Inner projections for a two-electron quantum dot

Two electrons in ℝ² have H = ½(p₁² + p₂² + r₁² + r₂²) + V in oscillator units, with V = 0.5/r at distance r. In effective atomic units that is ω = 4. E is the second level with relative angular momentum 0 (a singlet) and an unexcited centre of mass.

Bounds are rounded outwards (lower ones down, upper ones up). Gaps come from the printed numbers.

Write the state as f(r) times the free exp(−r²/4). On f, H = 2 + K + V, and means ⟨…⟩ have the weight r exp(−r²/2). Here Krᵏ = k rᵏ − k² rᵏ⁻², so Kr = −1/r + r and Kr² = −4 + 2r². Its levels are 0, 2, 4, 6, … ⟨Krᵏ⟩ = 0 and ⟨r⟩ = μ = √(π/2) ≈ 1.253314 give ⟨r⁻¹⟩ = μ, ⟨r²⟩ = 2, ⟨r³⟩ = 3μ, ⟨r⁴⟩ = 8 and ⟨r⁵⟩ = 15μ.

Schwarz's inequality gives V ≥ |g⟩⟨g|/⟨g²/V⟩ for any g. Choosing g = (K − ε)f makes this weaker repulsion solvable: it lifts as many of K's levels above ε as the quadratic form G = ⟨fg⟩ + ⟨g²/V⟩ has negative directions. Try f = 1 − (1/2)r², with Kf = 2 − r² and 1/V = r/0.5:
⟨f²⟩ = ⟨1 − r² + (1/4)r⁴⟩ = 1 − 2 + 2 = 1
⟨rf²⟩ = ⟨r − r³ + (1/4)r⁵⟩ = μ − 3μ + (15/4)μ = (7/4)μ.
So G ≈ 4.3866(ε − 2)² − 1.0000(ε − 2), negative from 2.000 to 2.228. Hence E − 2 ≥ 2.227.

At ε = 2.402, one of two levels must be lifted:
f = 1 + 0.657r − 0.832r²
g = −0.657/r + 0.926 − 0.921114r + 0.334464r²
⟨fg⟩ ≈ ⟨−0.657/r + 0.494351 + 0.233892r − 1.04114r² + 0.9861097r³ − 0.278274r⁴⟩ ≈ −0.63669
⟨g²/V⟩ ≈ ⟨0.863298/r − 2.433528 + 4.13564r − 4.290778r² + 2.935757r³ − 1.232318r⁴ + 0.2237323r⁵⟩ ≈ 0.63599.
G ≈ −0.00070 < 0, so E − 2 ≥ 2.402. Bazley's projection on 2, 3, 4, 8 and 16 of K's eigenfunctions gives 2.275, 2.328, 2.352, 2.387 and 2.407.

Building f from the first n of 1, r, r², …, with Rayleigh–Ritz in the same, encloses E − 2. Gaps are relative to V's shift of this level, about 0.447.
n | lower | upper | gap | time
3 | 2.402 | 2.453 | 11% | 10 ms
4 | 2.44613 | 2.44687 | 0.17% | 10 ms
6 | 2.4468246 | 2.4468261 | 0.00034% | 20 ms
8 | 2.4468259715 | 2.4468259778 | 1.4×10⁻⁶% | 30 ms
So 4.4468259715 ≤ E ≤ 4.4468259778.